Bounding an observable with 2-RDM conditions: one Ge=N bond and one lone pair of the molecule [NH]=[GeH][F] with its Ge–N–H4 angle at 145°

The molecule FGeH₂N (SMILES [NH]=[GeH][F]), with its Ge–N–H4 angle set to 145°. Bond lengths in Å: N–Ge 1.68. We keep 6 electrons in 5 delocalized RHF/def2-SVP orbitals, named by their main parts, and freeze the other 44. Filled in the mean field: 1 = σ(N–Ge) + sp(N), 2 = σ(N–Ge) − sp(N), 3 = π(N–Ge). Empty: 4 = π*(N–Ge), 5 = σ*(N–Ge).

H = Σ h_pq E_pq + ½ Σ (pq|rs)(E_pq E_rs − δ_qr E_ps), where E_pq = a_p†a_q + b_p†b_q, and a and b annihilate up and down electrons. Our bounds are for this finite model, defined by these rounded integrals, with h_pq = h_qp, (pq|rs) = (qp|rs) = (rs|pq) and all others zero. All energies are in millihartree.
h11 = −3522, h22 = −2888, h33 = −2744, h44 = −1948, h55 = −2173, h12 = 70, h15 = −515, h25 = −135, h34 = −555
(11|11) = 685, (11|22) = 537, (11|33) = 516, (11|44) = 388, (11|55) = 543, (22|22) = 569, (22|33) = 472, (22|44) = 347, (22|55) = 443, (33|33) = 489, (33|44) = 366, (33|55) = 434, (44|44) = 357, (44|55) = 367, (55|55) = 480
(12|12) = 82, (13|13) = 78, (14|14) = 22, (15|15) = 112, (23|23) = 26, (24|24) = 14, (25|25) = 34, (34|34) = 102, (35|35) = 26, (45|45) = 29
(11|12) = −6, (11|15) = 133, (11|25) = 16, (11|34) = 109, (22|12) = −45, (22|15) = 105, (22|25) = 36, (22|34) = 127, (33|12) = −13, (33|15) = 91, (33|25) = 25, (33|34) = 116, (44|12) = 4, (44|15) = 27, (44|25) = −2, (44|34) = 23, (55|12) = 15, (55|15) = 88, (55|25) = 14, (55|34) = 65
(12|15) = −13, (12|25) = 1, (12|34) = −27, (13|14) = 20, (13|23) = −7, (13|24) = −18, (13|35) = 8, (13|45) = 38, (14|23) = −11, (14|24) = −3, (14|35) = 20, (14|45) = 2, (15|25) = 29, (15|34) = 77, (23|24) = 12, (23|35) = −3, (23|45) = 4, (24|35) = 4, (24|45) = −9, (25|34) = 32, (35|45) = −2

We want two-sided bounds on A = n3, the number of electrons in π(N–Ge), in the lowest singlet. Which conditions matter for it? The variational 2-RDM (two-electron reduced density matrix) lower bound, or bootstrap, is a semidefinite program. Its unknowns are the one- and two-body moments (expectation values), and it minimizes ⟨H⟩ under conditions that the true state meets. The moments that it finds, the minimizer, need not be those of any state. They can be taken real, and averaged over spin rotations and the changes of orbitals' signs that leave H unchanged. We start with the sum rules ⟨N⟩ = 6, ⟨E_pq N⟩ = 6⟨E_pq⟩ and ⟨S²⟩ = 0, and with ⟨O†O⟩ ≥ 0 for every O that removes two electrons (the P condition), adds two (Q) or moves one (G). To bound A, we minimize ⟨A⟩ or ⟨−A⟩ instead, with the ceiling ⟨H⟩ ≤ −10878.20, which is just above the energy of the trial state. At each step we try further conditions, going on to larger ones, up to a limit, if none gains much. We shortlist them by their results, and from that list keep the cheapest that narrows the range at least nine tenths as much as the best. Tables also give the gain in the energy bound.

For orbital 1, say, α1 = a1†a1, β1 = b1†b1, α1′ = 1 − α1, n1 = E11, m1 = 2 − n1, S1 is its spin, and z1 and s1 project on zero and single occupation. A configuration lists the number of electrons in each orbital. We compare with a trial state, here the lowest singlet eigenvector, at −10878.203. Its main configurations, with their weights rounded down, are 22200 95.0%, 22020 2.7%, 12111 0.75%, 22110 0.65%, 21111 0.27%, 02202 0.24%. Numbers are computed in floating point unless they are called proved. Proved bounds are rounded outwards. Unproved energies and gains can be off by 1 in their last digit, as we round them so that they add up. Working uses the printed numbers, an expectation value given without working uses the unrounded moments, and a 0 may be a small number rounded.

The trial state has ⟨A⟩ = 1.9257. Adding λA to H, made Hermitian, would change its energy by λ⟨A⟩ − ½χλ² to second order, with χ = 0.488 per hartree. So actual states with a small extra energy g can shift ⟨A⟩ by about √(2χg). P, Q and G bound the energy by −10879.442, which is g = 1.242 below the ceiling, and that suggests a range of ±0.0348. Diagonalizing H + λA for all λ shows that actual singlet states within that g shift it by −0.0393 and +0.0304 at most.

Step 1. The range is 1.8813 to 1.9528, a width of 0.0715. We always look at the end that is further from the trial state's value. Here that is the lower end, the minimizer of ⟨A⟩. We show a few of the moments, rounded, in units of 10⁻⁴. We mostly pick ones that differ a lot from the trial state's, or that A or a test below depends on.
moment | meaning | trial state | minimizer
m3 | holes in π(N–Ge) | 743 | 1187
n3 | electrons in π(N–Ge) | 19257 | 18813
n4 | electrons in π*(N–Ge) | 740 | 1189
z3 | π(N–Ge) empty | 287 | 480
S1·S4 | spin correlation of orbital 1 and π*(N–Ge) | 19 | 23
E43 | an electron from π(N–Ge) to π*(N–Ge) | −910 | −1201
E43² | a pair from π(N–Ge) to π*(N–Ge) | −3265 | −4164
Against the trial state, the minimizer changes the terms of H that move no electrons by +15.31. Among the others, it saves most on moving a pair from π(N–Ge) to π*(N–Ge) (−9.17), then an electron from π(N–Ge) to π*(N–Ge) (−3.32).

In the first two steps we search separately for broken equations ⟨[H, E_pq]⟩ = 0, and may reserve a numbered test for one of them, even if other kinds of test promise more. To find the other numbered tests, we scan thousands of simple inequalities at the minimizer, and pick a few that it breaks, favouring short ones with a large estimated gain.

(1) An eigenstate's energy doesn't change to first order when π(N–Ge) is rotated into π*(N–Ge), so ⟨[H, E43]⟩ = 0. We write out the commutator's largest terms, with the moments as plain numbers, and add the others last.
⟨[H, E43]⟩ = ⟨439 E43 − 93 E43² − 117 m3 + 232 z3 + 46.5 m3n4 − 64 E51E43 − 213 E43n4 + …⟩ = 439(−0.1201) − 93(−0.4164) − 117(0.1187) + 232(0.048) + 46.5(0.2144) − 64(−0.1506) − 213(0.0393) + (−1.18) ≈ −6.69, which is impossible.

(2) The spin of π*(N–Ge) can couple to orbital 1 only while that holds one electron, and S1·S4 is −¾ in a singlet and ¼ in a triplet. So S1·S4 ≤ ¼ s1.
⟨¼ s1 − S1·S4⟩ = ¼(83) − 23 = −2.25, which is impossible. The trial state gives 2.2.

Erdahl's T2 condition is ⟨O†O + OO†⟩ ≥ 0 for any sum O of products of a creator followed by two annihilators. The three-body terms cancel.
(3) This tests the amplitude for moving an electron from orbital 1 to orbital 2 with the T2 operators u = b3†a1a5, v = b3†a2a5 and w = b3†a3a4, writing (u,v) for ⟨u†v + vu†⟩.
(u,u) = ⟨α1β3′α5 + α1′β3α5′⟩ = ⟨½ m1 − ¼ m1m3 − ¼ m1n5 + ¼ m3n5 + ⅓ S1·S3 + ⅓ S1·S5 + ⅓ S3·S5⟩ = ½(150) − ¼(103) − ¼(232) + ¼(151) + ⅓(−42) + ⅓(−42) + ⅓(29) ≈ 10.7
(v,v) = ⟨α2β3′α5 + α2′β3α5′⟩ = ⟨½ m2 − ¼ m2m3 − ¼ m2n5 + ¼ m3n5 + ⅓ S2·S3 + ⅓ S2·S5 + ⅓ S3·S5⟩ = ½(64) − ¼(43) − ¼(87) + ¼(151) + ⅓(−12) + ⅓(−23) + ⅓(29) ≈ 35
(w,w) = ⟨α3β3′α4 + α3′β3α4′⟩ = ⟨½ m3 − z3 + ⅔ S3·S4⟩ = ½(1187) − 480 + ⅔(−146) ≈ 16.2
(u,v) = ⟨−a2†a1 + a2†a1β3′ + a2†a1α5⟩ = ⟨−½ E21 + ⅓ E21m3 + ⅙ E21n5 − ⅙ E23E31 − ⅙ E51E25⟩ = −½(−78) + ⅓(−62) + ⅙(−110) − ⅙(11) − ⅙(120) ≈ −21.8
(u,w) = ⟨a1†a5†a4a3⟩ = ⟨⅙ E13E54 − ⅙ E53E14⟩ = ⅙(−29) − ⅙(1) = −5
(v,w) = ⟨a2†a5†a4a3⟩ = ⟨⅙ E23E54 − ⅙ E53E24⟩ = ⅙(−22) − ⅙(−11) ≈ −1.8
For O = 2u + v + w, (O,O) = 4(10.7) + 35 + 16.2 + 4(−21.8) + 4(−5) + 2(−1.8) = −16.8, which is impossible. The trial state gives 7.9.

T1 is like T2, but for products of three annihilators. T2′ extends T2 by letting each of its two squares add its own single annihilators, on any of the same orbitals, to O. Braces limit O to some orbitals. Three sets in braces give the orbitals for each of O's three factors. Doublet or quartet limits O to that spin. We can ask that a few orbitals have a positive reduced density matrix, with only the electron numbers and spins that the other orbitals can complete. Its higher moments are new unknowns, shared with any other condition on those orbitals. The Brillouin conditions are ⟨[H, E_pq]⟩ = 0, which holds in any eigenstate.
A condition's cost is its number of Lagrange multipliers: one for an equation or inequality, and r(r + 1)/2 for each spin block with r rows, which makes 1000 for P, Q and G.
To search for good orbitals for a type of condition, we estimate the gains of many choices for the end that we look at, solve with up to three of the most promising, and list the best for that end. Other candidates may just take the orbitals of a numbered test. In all we solve with 22 conditions, and list 10. From a long list like this one we also drop some at random, but never the best of all for that end.
condition | cost | energy gain | least ⟨A⟩ | greatest ⟨A⟩ | width
(3) alone | 1 | 0.035 | 1.8822 | 1.9526 | 0.0704
(1) alone | 1 | 0.000 | 1.8819 | 1.9524 | 0.0705
Brillouin conditions | 10 | 0.000 | 1.8820 | 1.9523 | 0.0703
density matrix of {1,4} | 15 | 0.000 | 1.8813 | 1.9528 | 0.0715
quartet T2 on {3,5}†{3,5}{4,5} | 21 | 0.010 | 1.8817 | 1.9528 | 0.0711
doublet T2 on {1,2,5}†{3,4}{3,4} | 78 | 0.115 | 1.8843 | 1.9520 | 0.0677
T2′ on {1,2} | 81 | 0.031 | 1.8818 | 1.9525 | 0.0707
T1 on {1,2,3,5} | 220 | 0.128 | 1.8849 | 1.9519 | 0.0670
quartet T2 on {1,2,4,5}†{1,4,5}{3,4,5} | 300 | 0.306 | 1.8885 | 1.9502 | 0.0617
T1 on {4,5}{1,4,5}{1,2,3,5} | 328 | 0.353 | 1.8904 | 1.9500 | 0.0596
The Brillouin conditions close 0% of the energy gap, and 2% of the range. We keep T1 on {4,5}{1,4,5}{1,2,3,5}.

Step 2. We look at the lower end, the minimizer of ⟨A⟩. The unit is now 10⁻⁵.
moment | meaning | trial state | minimizer
m3 | holes in π(N–Ge) | 7425 | 10962
n3 | electrons in π(N–Ge) | 192575 | 189038
n4 | electrons in π*(N–Ge) | 7404 | 10955
E43² | a pair from π(N–Ge) to π*(N–Ge) | −32650 | −40140
E31E54 | electrons from orbital 1 to π(N–Ge) and from π*(N–Ge) to σ*(N–Ge) | −3225 | −4037

(4) This tests the amplitude for moving a pair from π(N–Ge) to π*(N–Ge) with the T2 operators u = b1†a1a5, v = b3†a1a4 and w = b4†a1a3.
(u,u) = ⟨α1β1′α5 + α1′β1α5′⟩ = ⟨½ m1 − z1 + ⅔ S1·S5⟩ = 115
(v,v) = ⟨α1β3′α4 + α1′β3α4′⟩ = ⟨½ m1 − ¼ m1m3 − ¼ m1n4 + ¼ m3n4 + ⅓ S1·S3 + ⅓ S1·S4 + ⅓ S3·S4⟩ = 4555
(w,w) = ⟨α1α3β4′ + α1′α3′β4⟩ = ⟨1 − ½ m1 − ½ m3 − ½ n4 + ¼ m1m3 + ¼ m1n4 + ¼ m3n4 + ⅓ S1·S3 + ⅓ S1·S4 + ⅓ S3·S4⟩ = 93186
(u,v) = ⟨−a5†b3†b1a4⟩ = ⟨−⅓ E31E54 − ⅙ E51E34⟩ = 657
(u,w) = ⟨−a5†b4†b1a3⟩ = ⟨−⅓ E41E53 − ⅙ E51E43⟩ = 2444
(v,w) = ⟨−a4†b4†b3a3⟩ = ⟨−½ E43²⟩ = 20070
For O = 11u − 6v + w, (O,O) = 121(115) + 36(4555) + 93186 − 132(657) + 22(2444) − 12(20070) = −2715, which is impossible. The trial state gives 8717.

We solve with 21 conditions, and list 10.
condition | cost | energy gain | least ⟨A⟩ | greatest ⟨A⟩ | width
Brillouin conditions | 10 | 0.000 | 1.8910 | 1.9496 | 0.0586
T2′ on {1,2} | 81 | 0.052 | 1.8914 | 1.9494 | 0.0580
density matrix of {1,2,4} | 91 | 0.160 | 1.8939 | 1.9481 | 0.0542
(4) for every choice of orbitals | 120 | 0.000 | 1.8909 | 1.9500 | 0.0591
T1 on {1,2,3,5} | 220 | 0.022 | 1.8911 | 1.9499 | 0.0588
density matrices of {1,2,3}, {1,2,4} and {1,2,5} | 273 | 0.185 | 1.8944 | 1.9477 | 0.0533
T2 on {1,2,5}†{1,5}{3,4} | 378 | 0.145 | 1.8946 | 1.9486 | 0.0540
T2′ on {1,2,5} | 606 | 0.076 | 1.8919 | 1.9491 | 0.0572
all of T1 | 875 | 0.454 | 1.9022 | 1.9438 | 0.0416
quartet T2 | 1275 | 0.532 | 1.9051 | 1.9425 | 0.0374
We keep quartet T2.

Step 3. We look at the lower end, the minimizer of ⟨A⟩. The unit is now 10⁻⁴.
moment | meaning | trial state | minimizer
m3 | holes in π(N–Ge) | 743 | 949
n3 | electrons in π(N–Ge) | 19257 | 19051
n4 | electrons in π*(N–Ge) | 740 | 947
E43 | an electron from π(N–Ge) to π*(N–Ge) | −910 | −1065
E43² | a pair from π(N–Ge) to π*(N–Ge) | −3265 | −3706

A triangle inequality says that the probabilities of an occupation pattern on three spin orbitals and of its opposite have a nonnegative sum. The stability condition is ⟨[O†, [H, O]]⟩ ≥ 0 for every combination O of the E_pq, which keeps N and S and so can't lower the energy.
We solve with 22 conditions, and list 10.
condition | cost | energy gain | least ⟨A⟩ | greatest ⟨A⟩ | width
Brillouin conditions | 10 | 0.000 | 1.9055 | 1.9422 | 0.0367
quartet T1 | 55 | 0.000 | 1.9051 | 1.9425 | 0.0374
T1 on {1,2,4,5} | 220 | 0.000 | 1.9051 | 1.9425 | 0.0374
all triangle inequalities | 240 | 0.000 | 1.9051 | 1.9425 | 0.0374
stability condition | 325 | 0.000 | 1.9051 | 1.9425 | 0.0374
density matrix of {1,3,4,5} | 475 | 0.078 | 1.9080 | 1.9409 | 0.0329
T2′ on {1,2,3,4}†{4,5}{1,2,4,5} | 1921 | 0.057 | 1.9067 | 1.9410 | 0.0343
T2 on {1,3,4,5}†{1,3,5}{1,2,3,4,5} | 4236 | 0.034 | 1.9065 | 1.9420 | 0.0355
all of T2 | 9150 | 0.345 | 1.9222 | 1.9292 | 0.0070
all of T2′ | 10455 | 0.345 | 1.9222 | 1.9292 | 0.0070
We keep all of T2.

For comparison, we add whole conditions to P, Q and G in place of ours.
condition | cost | energy gap | width | width with the Brillouin conditions too
all of T1 | 875 | 0.432 | 0.0416 | 0.0408
all of T2′ | 10455 | 0.009 | 0.0069 | 0.0068

For the conditions that we kept, the Lagrange multipliers write A and −A as constants plus terms with nonnegative expectation values (sum-of-squares certificates, too long to print). Rounding them and the trial state, checking in exact arithmetic and rounding the result outwards proves 1.9222 ≤ ⟨A⟩ ≤ 1.9292.